The saturation field of the spin-3/2 Heisenberg chain

Each site n ∈ ℤ has a spin Sₙ of length 3/2 (ħ = 1), and

H = H₀ − h Sᶻ_total, with H₀ = Σₙ Sₙ·Sₙ₊₁.

Bracket h_sat, the least h at which the polarized state is a ground state.

Upper bounds are rounded up, after adding a tiny safety margin.

The polarized state has ⟨H₀⟩ = 2.25 per site. A magnon (one spin lowered by a step) of momentum k costs h + T(k), with T(k) = −3 + 3 cos k.

With u = cos k, h + T = h + 3u − 3. This is h at k = 0 and h − 6 at k = π. Over all k, the largest root in h occurs at k = π. Below it a magnon lowers the energy, so h_sat ≥ h₁ = 6, where h + T = 3(u + 1).

For each spin let ν = s − Sᶻ and β = S⁺/√(2s). Then, summing the quadratic form over sites, H = const + β†(h + T)β + V, with

V = Σₙ [νₙνₙ₊₁ + (h − 3) νₙ(νₙ − 1)/3].

At h = 6, with |A|² = A†A, β†(h + T)β = Σₙ [(1/2) |S⁺ₙ + S⁺ₙ₊₁|²]. Every part is nonnegative at h₁, so h_sat = h₁ exactly.

For comparison, H is the sum of the translates of

K = S₁·S₂ − h[(1/2) (Sᶻ₁ + Sᶻ₂)],

whose polarized state lies below all its states with 1, 2, 3 and 4 magnons beyond h ≈ 6.00000, 5.000, 4.000 and 2.500 respectively (no larger number needs more than the highest of these), so h_sat ≤ 6.00001.